Moment bounds for a ligand-bridged pair of spin-1 ions, with a hole

The cluster has five orbitals and five electrons, with model parameters in eV:
- ions A and B: orbitals d₁ and d₂ at ε = −3; U = 3, J = 0.5
- ligand L: orbital p at ε = −3; U = 3
Each atom has Σ εᵢnᵢ + U Σ nᵢ↑nᵢ↓, plus Kanamori's (U − 5J/2)nᵢnⱼ − 2J Sᵢ·Sⱼ + J(c†ᵢ↑c†ᵢ↓cⱼ↓cⱼ↑ + h.c.) for each pair of its orbitals. The hopping −t Σσ (c†ᵢσ cⱼσ + h.c.) has t = 0.8 for A(d₁)–L(p) and B(d₁)–L(p).

E(S) is this finite model's lowest energy with total spin S, measured from −12 eV, the rounded minimum without hopping. Do high-degree operators on single atoms or bilinears between atoms give the better lower bound?

Bounds are rounded outwards (lower ones down, upper ones up, after a tiny safety margin that can shift even round values). Gaps and percentages come from the printed numbers, and those marked ≤ are rounded up.

Writing n(s) for n electrons with spin s, the interacting atoms have these lowest energies at and near their fillings:
- A and B: 1(1/2) at −3; 2(0) at −3.5; 2(1) at −4.5; 3(1/2) at −2.5
- L: 0(0) at 0; 1(1/2) at −3; 2(0) at −3

Without hopping, a lowest state has 2(1) on A, 1(1/2) on L and 2(1) on B, at −4.5 − 3 − 4.5. With it, numerical eigenvectors give E(1/2) ≤ −0.92992, E(3/2) ≤ −1.06256 and E(5/2) ≤ 0.0001. For certified lower bounds we minimize ⟨H⟩ over symmetric moments that make ⟨X†Y⟩ positive semidefinite for X and Y in one list for the whole cluster, in a state annihilated by Σnᵢ − 5, by the total Sᶻ − S and S⁺, and by operators that lead to an impossible sector. The list always has 1, c, c† and the bilinears within each atom.

One route adds the bilinears between atoms, which gives the D, Q and G conditions. The other makes each interacting atom's density matrix positive, and adds the spin-½ parts of its cubic operators c†cc and quintic ones c†c†ccc, with adjoints, in which just one orbital, a hopping one, appears an odd number of times. For example, with A's orbitals numbered in order, the commutator of c₁↑ with that atom's energy is −3c₁↑ + 3n₁↓c₁↑ + 1.5n₂↑c₁↑ + 2n₂↓c₁↑ − 0.5S⁻₂c₁↓ + 0.5c†₁↓c₂↓c₂↑. Spin dressing adds Sᶻc↑ + S⁻c↓, with an ion's spin and another atom's hopping electron.

constraints | moments for each S | seconds | E(1/2) ≥ | E(3/2) ≥ | gap/|E(3/2)|
atomic density matrices | 52, 52 | 0.2 | −2.263 | −2.071 | 95%
those + cubic | 98, 98 | 0.2 | −1.230 | −1.0861 | 2.2%
those + cubic + quintic | 174, 174 | 0.5 | −1.223 | −1.0852 | 2.1%
DQG | 91, 91 | 0.3 | −1.0104 | −1.06257 | ≤0.01%
DQG + atomic density matrices | 96, 96 | 0.3 | −1.0093 | −1.06257 | ≤0.01%
both routes | 200, 200 | 0.4 | −0.9847 | −1.06257 | ≤0.01%
both + spin dressing | 248, 248 | 0.6 | −0.9718 | −1.06257 | ≤0.01%

For the quartet, which hopping takes down to −1.06 eV, DQG ends within 0.01 meV, while the atomic route leaves 22.64 meV. The trial states put the doublet 132.64 meV above the quartet, and the table proves at least 90.76 meV. These are some uncertified optimal moments for S = 3/2, each rounded on its own, where a hop is Σσ (c†c + h.c.).

mean of | first row | with cubic | DQG | last row | trial state, symmetrized
electrons in A(d₁) | 1.000 | 0.900 | 0.904 | 0.904 | 0.904
electrons in A(d₂) | 1.000 | 1.000 | 1.000 | 1.000 | 1.000
electrons in L(p) | 1.000 | 1.201 | 1.193 | 1.193 | 1.193
spin squared on A | 1.855 | 1.769 | 1.773 | 1.773 | 1.773
hop A(d₁)–L(p) | 1.385 | 1.070 | 1.069 | 1.069 | 1.069
spin product of A and B | 0.483 | 0.723 | 0.815 | 0.815 | 0.815

Scaling every hopping changes the comparison as follows.

S | factor | E(S) ≤ | with cubic | gap | DQG | gap
1/2 | 0.25 | −0.0684 | −0.1073 | 57% | −0.0857 | 25%
1/2 | 0.5 | −0.2635 | −0.393 | 49% | −0.3114 | 18%
1/2 | 2 | −2.7764 | −3.219 | 16% | −2.8463 | 2.5%
1/2 | 4 | −7.0191 | −7.528 | 7.3% | −7.0613 | 0.60%
3/2 | 0.25 | −0.084842 | −0.0876 | 3.3% | −0.084843 | ≤0.01%
3/2 | 0.5 | −0.31921 | −0.3316 | 3.9% | −0.31922 | ≤0.01%
3/2 | 2 | −2.97651 | −2.9973 | 0.70% | −2.97652 | ≤0.01%
3/2 | 4 | −7.25002 | −7.2636 | 0.19% | −7.25003 | ≤0.01%